Bounds on the magnetization curve of the spin-1/2 Heisenberg antiferromagnet on a 1/8-depleted body-centred cubic lattice, J = (1, 1, 3/4)

Spins 1/2 sit on an infinite body-centred cubic lattice with 1/8 of its sites removed. Its 3D cell has seven sites (A1, A2, B, C1 to C4), and C2(0,−1,0) is C2 shifted by (0,−1,0) cells. Each cell's 24 bonds form three symmetry classes:
class 1, J₁ = 1: A1–C2, A1–C2(0,−1,0), A1–C4, A1–C4(1,0,0), A2–C1, A2–C1(0,1,0), A2–C3, A2–C3(−1,0,0) (making sheets)
class 2, J₂ = 1: A1–C1, A1–C1(1,0,0), A1–C3, A1–C3(0,−1,0), A2–C2, A2–C2(−1,0,0), A2–C4, A2–C4(0,1,0) (making sheets)
class 3, J₃ = 3/4: B–C1(0,1,1), B–C1(1,1,1), B–C2, B–C2(−1,0,0), B–C3(0,0,1), B–C3(0,1,1), B–C4, B–C4(0,1,0) (making sheets)
H = Σ J Sᵢ·Sⱼ − h Σ Sᶻᵢ counts each bond once, with ħ = 1. Bound the ground-state energy per site e at every h ≥ 0, and the field h* at which all spins become polarized.

Decimal bounds and ranges are rounded outwards (lower ends down, upper ends up). Gaps and the trial energy's size come from the rounded bounds.

Let c₁, c₂, c₃ be the mean of ⟨S·S⟩ over each class, and m that of ⟨Sᶻ⟩, which by site letter is m = (2/7)m(A) + (1/7)m(B) + (4/7)m(C). Then e = (8/7)c₁ + (8/7)c₂ + (6/7)c₃ − hm. A piece with total spin T has Tᶻ ≤ T, so any rising line under its levels, plotted against T, is an operator inequality in Tᶻ. Averaged over the piece's symmetry copies, it holds for these means in any state. S₁, S₂, … are a piece's spins as listed, and a sum of spins shares its letter with its quantum number.

The bond A1–C2 has levels −3/4, 1/4 at T = 0, 1, so c₁ ≥ max[−3/4, m(A) + m(C) − 3/4].
The bond A1–C1 likewise gives c₂ ≥ max[−3/4, m(A) + m(C) − 3/4].
The bond B–C1(0,1,1) likewise gives c₃ ≥ max[−3/4, m(B) + m(C) − 3/4].
(a) On the complete bipartite graph of 2 + 4 sites {A1, A2, C1, C2, C3, C4}, K = S₁+S₂, L = S₃+S₄+S₅+S₆ and T = K+L give K·L = (1/2)T(T+1) − (1/2)L(L+1) − (1/2)K(K+1). Its lowest level for each T is −2, −3, −1, 2 at T = 0, 1, 2, 3, and Tᶻ averages to 2m(A) + 4m(C). So
  4c₁ + 4c₂ ≥ max[−3, 4m(A) + 8m(C) − 5, 6m(A) + 12m(C) − 7].
(b) On the eight-arm star {B, C2, C4, C2(−1,0,0), C3(0,0,1), C4(0,1,0), C1(0,1,1), C3(0,1,1), C1(1,1,1)}, K = S₂+…+S₉ and T = S₁+K give S₁·K = (1/2)T(T+1) − (1/2)K(K+1) − 3/8. Its lowest level for each T is −1, −3/2, −2, −5/2, 2 at T = 1/2, 3/2, 5/2, 7/2, 9/2, and Tᶻ averages to m(B) + 8m(C). So
  8c₃ ≥ max[−5/2, (9/2)m(B) + 36m(C) − 73/4].
(c) The eight-arm star {A1, C1, C2, C3, C4, C1(1,0,0), C2(0,−1,0), C3(0,−1,0), C4(1,0,0)} has the levels of (b), and Tᶻ averages to m(A) + 8m(C). So
  4c₁ + 4c₂ ≥ max[−5/2, (9/2)m(A) + 36m(C) − 73/4].

Minimizing e under these, with c₁ ≤ 1/4, c₂ ≤ 1/4, c₃ ≤ 1/4, |m(A)| ≤ 1/2, |m(B)| ≤ 1/2 and |m(C)| ≤ 1/2, gives a broken line:
h | optimal c₁, c₂, c₃ | optimal m(A), m(B), m(C) | e ≥
0 to 16/3 | −5/16, −5/16, −5/16 | 1/4, 1/4, 3/16 | −55/56 − (3/14)h
16/3 to 6 | −1/8, −1/8, −5/16 | 1/4, 1/16, 3/8 | −31/56 − (33/112)h
6 to 27/4 | −1/8, −1/8, 1/8 | 1/4, 1/2, 3/8 | −5/28 − (5/14)h
above 27/4 | 1/4, 1/4, 1/4 | 1/2, 1/2, 1/2 | 11/14 − (1/2)h
As e is concave in h, and its slope is at least −1/2, only the corners need proof, each by a positive combination of the inequalities:
  h = 0: e = (6/7)c₃ + (8/7)(c₁ + c₂) ≥ −15/56 − 5/7 = −55/56
  h = 16/3: e = (8/21)(c₁ − m(A) − m(C)) + (8/21)(c₂ − m(A) − m(C)) + (16/21)(c₃ − m(B) − m(C)) + (16/21)(c₁ + c₂ − m(A) − 2m(C)) + (2/21)c₃ ≥ −2/7 − 2/7 − 4/7 − 20/21 − 5/168 = −17/8
  h = 6: e = (3/7)(c₁ − m(A) − m(C)) + (3/7)(c₂ − m(A) − m(C)) + (6/7)(c₃ − m(B) − m(C)) + (3/7)(c₁ + c₂ − m(A) − 2m(C)) + (1/7)(2c₁ + 2c₂ − 3m(A) − 6m(C)) ≥ −9/28 − 9/28 − 9/14 − 15/28 − 1/2 = −65/28
  h = 27/4: e = (3/28)(−m(B)) + (3/7)(c₁ − m(A) − m(C)) + (3/7)(c₂ − m(A) − m(C)) + (6/7)(c₃ − m(B) − m(C)) + (5/14)(2c₁ + 2c₂ − 3m(A) − 6m(C)) ≥ −3/56 − 9/28 − 9/28 − 9/14 − 5/4 = −145/56

Trial states give upper bounds. In the cone state the spins have azimuth 0° at A1, 0° at A2, 0° at B, 180° at C1, 180° at C2, 180° at C3, 180° at C4 in every cell, and one polar angle θ. So e ≤ −(11/14) sin²θ + (11/14) cos²θ − (1/2)h cos θ, which is least at cos θ = (7/44)h, up to 1.
State 1 has A1, A2 and B down and the rest up: c₁ = −1/4, c₂ = −1/4, c₃ = −1/4 and m = 1/14, so e ≤ −11/14 − (1/14)h.
State 2 has all spins up: c₁ = 1/4, c₂ = 1/4, c₃ = 1/4 and m = 1/2, so e ≤ 11/14 − (1/2)h.

The pieces are added one at a time below. Gaps are relative to 0.785, the size of the trial energy at h = 0. The last column is what the inequalities allow once e is at most the trial energy, before that is rounded.
h | e ≥ from bonds | with (a) | with (b) | with (c) | e ≤ | gap | m over its saturated value
0 | −2.358 | −1.500 | −1.125 | −0.983 | −0.785 (state 1) | 25% | ≤ 0.51
1 | −2.429 | −1.625 | −1.313 | −1.197 | −0.857 (state 1) | 43% | ≤ 0.59
2 | −2.500 | −1.750 | −1.500 | −1.411 | −0.944 (cone) | 59% | ≤ 0.69
3 | −2.572 | −1.875 | −1.688 | −1.625 | −1.143 (cone) | 61% | 0.10 to 0.78
4 | −2.643 | −2.000 | −1.875 | −1.840 | −1.422 (cone) | 53% | 0.21 to 0.85
5 | −2.715 | −2.125 | −2.063 | −2.054 | −1.780 (cone) | 35% | 0.31 to 0.93
6 | −2.786 | −2.322 | −2.322 | −2.322 | −2.217 (cone) | 13% | 0.41 to 1.00

Above h = 27/4 the lower bound equals the polarized state's energy, so h* ≤ 27/4. The cone is lower than that state up to h = 44/7. Small tilts εu, with u = 3, 3, 2, −2, −2, −2, −2 on A1, A2, B, C1, C2, C3, C4, do better. As Σ(uᵢ − uⱼ)² is 200, 200 and 128 by class, they change a cell's energy by ε²/2 times hΣSᵢuᵢ² − ΣJSᵢSⱼ(uᵢ − uⱼ)² = 19h − 124, which is negative for h < 124/19. So 6.526 ≤ h* ≤ 6.750.